Replacing the long-range repulsion in a C₁₂H₁₂ non-Kekulé diradical with one hexagon by a short-range lower bound

The molecule is C₁₂H₁₂, with the SMILES [CH2]C(=C)c1cccc(C=C)c1[CH2]. Its 12 carbons, numbered in that order, have one π orbital each, and the 12 bonds are 1–2–3, 4–5–…–10, 11–12, 2–4, 4–11 and 8–11. The Hamiltonian is H = −t Σ hᵢⱼ + U Σ nᵢ↑nᵢ↓ + Σ Vᵢⱼ(nᵢ − 1)(nⱼ − 1), where hᵢⱼ = Σσ (c†ᵢσ cⱼσ + h.c.) hops along a bond. Here t = 2.4 eV and U = 8 eV. The geometry is idealized as flat, with bonds of 1.4 Å, regular rings, radial bonds from the rings and 120° angles in the chains; 1–2–4–5 and 11–8–9–10 are trans. The last sum has each pair of atoms once. At r Å apart, Vᵢⱼ is the screened form U/(2√(1 + 0.6117r²)) rounded to 0.01 eV, which at the shortest distances gives 2.70 eV at 1.40 Å, 1.87 eV at 2.42 Å and 1.66 eV at 2.80 Å.

E₀ is the lowest energy of this finite Pariser–Parr–Pople model with 12 π electrons. How much of the repulsion can a short-range model keep, while staying below it as an operator?

Bounds are rounded outwards (lower ones down, upper ones up), and the uniform repulsion W is rounded down. Errors come from the printed numbers.

Up to one-body terms the repulsion is ½Σᵢⱼ Vᵢⱼnᵢnⱼ, with Vᵢᵢ = U. Some of its rows are:
atom 1: 8.00, 2.70, 1.87, 1.87, 1.31, 1.02, 0.98, 1.16, 0.98, 0.78, 1.66, 1.87
atom 2: 2.70, 8.00, 2.70, 2.70, 1.87, 1.31, 1.16, 1.31, 1.02, 0.82, 1.87, 1.66
atom 3: 1.87, 2.70, 8.00, 1.87, 1.66, 1.16, 0.98, 1.02, 0.82, 0.69, 1.31, 1.16
atom 4: 1.87, 2.70, 1.87, 8.00, 2.70, 1.87, 1.66, 1.87, 1.31, 1.02, 2.70, 1.87
atom 5: 1.31, 1.87, 1.66, 2.70, 8.00, 2.70, 1.87, 1.66, 1.16, 0.98, 1.87, 1.31
atom 6: 1.02, 1.31, 1.16, 1.87, 2.70, 8.00, 2.70, 1.87, 1.31, 1.16, 1.66, 1.16

Put xᵢ = nᵢ − 1, so that Σxᵢ = 0; all eigenvalues below are on such neutral vectors. If V − W is positive semidefinite on them, dropping ½x·(V − W)x can only lower the energy. This is Onsager's argument, and it leaves the repulsion W and a one-body potential. The simpler model's ground state, tried in the full H, also gives an upper bound. A uniform on-site W can be as large as V's least eigenvalue, 4.570 eV, whose charge pattern is (0.07, −0.28, 0.10, 0.47, −0.29, 0.23, −0.28, 0.43, −0.19, 0.07, −0.48, 0.15). With W = 4.56 eV, the dropped term's mean in H's numerical ground state is spread over V's eigenvectors as follows.

eigenvalue v | ⟨x²⟩ along it | ½(v − 4.56)⟨x²⟩
4.570 | 0.6034 | 0.003
4.740 | 0.5143 | 0.046
4.925 | 0.4984 | 0.091
5.009 | 0.4681 | 0.105
5.331 | 0.4500 | 0.173
5.788 | 0.2520 | 0.155
6.099 | 0.2594 | 0.200
6.326 | 0.2281 | 0.201
7.576 | 0.1234 | 0.186
8.633 | 0.1189 | 0.242
10.730 | 0.0572 | 0.176

A small semidefinite program then chooses, for each of three ranges, a W that is positive semidefinite on neutral vectors and makes that mean nearly least, and V − W ⪰ 0 is checked exactly after rounding. The longest-ranged W is not shown. The table has each entry where some W isn't 0.

atom or pair | V | W on-site | W up to one bond
1 | 8.00 | 5.56 | 5.32
2 | 8.00 | 4.27 | 5.44
3 | 8.00 | 5.84 | 6.01
4 | 8.00 | 4.64 | 5.42
5 | 8.00 | 4.45 | 5.56
6 | 8.00 | 4.97 | 5.99
7 | 8.00 | 4.44 | 5.51
8 | 8.00 | 4.57 | 5.33
9 | 8.00 | 4.26 | 5.73
10 | 8.00 | 5.83 | 6.38
11 | 8.00 | 4.33 | 5.28
12 | 8.00 | 5.28 | 5.71
1–2 | 2.70 | 0 | 0.40
2–3 | 2.70 | 0 | 0.55
2–4 | 2.70 | 0 | 0.44
4–5 | 2.70 | 0 | 0.43
4–11 | 2.70 | 0 | 0.43
5–6 | 2.70 | 0 | 0.70
6–7 | 2.70 | 0 | 0.64
7–8 | 2.70 | 0 | 0.41
8–9 | 2.70 | 0 | 0.42
8–11 | 2.70 | 0 | 0.39
9–10 | 2.70 | 0 | 0.87
11–12 | 2.70 | 0 | 0.47

Each interacting model's energy is certified by Barta's inequality in Lieb's cone of spin-reflection-positive states, in about 14 s. The best determinant found, with Sᶻ = 1, gives −20.248 eV, which is 1.867 eV above the last row's upper bound. Errors are measured from that bound, as shares of this correlation energy.

W | largest eigenvalue of V − W | dropped term's mean in H's state | Σ⟨nᵢ↑nᵢ↓⟩ in the simpler model | E₀ ≥ | E₀ ≤ | lower bound's error
none (Hartree) | 10.73 | 9.726 | degenerate | −34.625 | – | 670%
uniform on-site | 6.17 | 1.578 | 1.96 | −23.816 | −21.980 | 91%
on-site | 5.85 | 1.226 | 1.90 | −23.427 | −22.021 | 70%
up to one bond | 4.22 | 0.541 | 1.84 | −22.678 | −22.093 | 30%
up to two bonds | 2.84 | 0.338 | 1.82 | −22.465 | −22.103 | 19%
all of V | 0.00 | 0.000 | 1.79 | −22.116 | −22.115 | –

Cutting V off in the fluctuations x, while keeping the one-body potential, isn't safe. Taking U alone or U and the bonds' Vᵢⱼ as W leaves least eigenvalues of −3.43 and −4.05 eV in V − W, and gives energies of about −18.098 and −21.909 eV, both above E₀.